Bottom of the lowest band, from local energies, in a hexagonal lattice with plane group p31m

A particle in the infinite continuum has H = −∇² + V, where

V = C₁ + 0.5 C₂
C₁ = cos x + cos y + cos(x − y)
C₂ = sin(2x − y) − sin(x − 2y) − sin(x + y)

The coordinates are the phases bᵢ·r of the cell's reciprocal basis, so ∇² = ∂x² + ∂x∂y + ∂y², with energies in units of ħ²b₁²/2m. Reciprocal vectors G = (h, j) have integer entries, and |G|² = h² + hj + j². Bound the least energy E₀, which is measured from V's mean.

Bounds are rounded outwards (lower ones down, upper ones up). Percentages come from the printed numbers.

Term by term V ≥ −(1×3 + 0.5×3) = −4.5, and subdividing the cell proves V ≥ v = −1.69. To improve on E₀ ≥ −1.69, write H = (∇ + ∇S)†·(∇ + ∇S) + ε, with S real and periodic. Here ε = V + ∇²S − |∇S|² is the local energy of exp(−S). The first term is nonnegative and annihilates exp(−S), so min ε ≤ E₀ ≤ max ε (Barta).

Build S from C₁ and C₂. Each symmetrized wave C below has −∇²C = tC, so its coefficient in ∇Cᵢ·∇Cⱼ is that in CᵢCⱼ times (tᵢ + tⱼ − t)/2.

wave | t | size at most
C₁ | 1 | 3
C₂ | 3 | 3
C₃ = cos(2x − y) + cos(x − 2y) + cos(x + y) | 3 | 3
C₄ = cos 2x + cos 2y + cos(2x − 2y) | 4 | 3
C₅ = sin(3x − 2y) + sin(3x − y) − sin(2x − 3y) − sin(2x + y) − sin(x − 3y) − sin(x + 2y) | 7 | 6
C₆ = cos 3x + cos 3y + cos(3x − 3y) | 9 | 3
C₇ = cos(4x − 2y) + cos(2x − 4y) + cos(2x + 2y) | 12 | 3

C₁² = 3/2 + C₁ + C₃ + (1/2) C₄, so |∇C₁|² = 3/2 + (1/2) C₁ − (1/2) C₃ − (1/2) C₄
C₁C₂ = (1/2) C₅, so ∇C₁·∇C₂ = −(3/4) C₅
C₂² = 3/2 − C₃ + C₆ − (1/2) C₇, so |∇C₂|² = 9/2 − (3/2) C₃ − (3/2) C₆ + (3/2) C₇

For S = s₁C₁ + s₂C₂, ε has mean −1.5 s₁² − 4.5 s₂², and its terms include C₁ times 1 − s₁ − 0.5 s₁² and C₂ times 0.5 − 3 s₂.

The coefficients 1 and 1/6 would make ∇²S cancel V. Tuned for a term-by-term estimate, S = 0.25 C₁ + 0.16 C₂ gives
ε = −0.20895 + 0.71875 C₁ + 0.02 C₂ + 0.06965 C₃ + 0.03125 C₄ + 0.06 C₅ + 0.0384 C₆ − 0.0384 C₇.
The waves add up to at most 3.1094 in size, so E₀ ≥ −3.319, which is no better than v.

Tuned for the true minimum, S = 0.45 C₁ + 0.13 C₂ gives
ε = −0.3798 + 0.44875 C₁ + 0.11 C₂ + 0.1266 C₃ + 0.10125 C₄ + 0.08775 C₅ + 0.02535 C₆ − 0.02535 C₇.
At (π, π/2), ε ≈ −0.803, and subdivision proves −0.826 ≤ ε ≤ 1.66 everywhere.

Since min ε is concave in S, it can be maximized numerically, and then proved by subdivision. The listed waves join S in order of their terms' sizes in the last ε above. The shortfall is measured from the upper end of −0.71227 ≤ E₀ ≤ −0.71226, which Ritz's method and a Schur complement give in 499 fully symmetric functions (the ground state is positive, so it has that symmetry).

waves in S | rounded coefficients of C₁, C₂ | E₀ ≥ | relative shortfall | time
C₁ and C₂ | 0.45, 0.13 | −0.819 | 15% | 33 ms
+ C₃, C₅ | 0.41, 0.12 | −0.795 | 12% | 81 ms
+ C₄, C₆, C₇ | 0.54, 0.14 | −0.734 | 3.1% | 0.2 s
+ 7 more from the previous row's ε | 0.55, 0.15 | −0.724 | 1.6% | 0.6 s
+ 14 more from the previous row's ε | 0.57, 0.15 | −0.7168 | 0.64% | 2.7 s

Second-order perturbation theory gives −1²×(3/2)/1 − 0.5²×(3/2)/3 ≈ −1.625, which is provably too low, by about 128% of |E₀|.

Scale V by λ, and compare the first row's bound and relative shortfall with those of the Schur complement on the 4 functions of least t, which lowers λV among the rest to a floor proved afresh for each λ. Barta's bounds use the unrounded coefficients.

λ | E₀ at most | floor of λV | rounded coefficients in S | Barta | Schur
0.25 | −0.079293 | −0.421 | 0.18, 0.038 | −0.1094 (38%) | −0.079316 (0.029%)
1 | −0.71226 | −1.69 | 0.45, 0.13 | −0.819 (15%) | −0.7166 (0.61%)
4 | −4.23 | −6.73 | 0.94, 0.36 | −4.60 (8.7%) | −5.37 (27%)
16 | −20.5 | −27 | 1.7, 0.71 | −21.7 (5.9%) | −33.9 (65%)

Barta's bound is the higher only at λ = 4 and 16.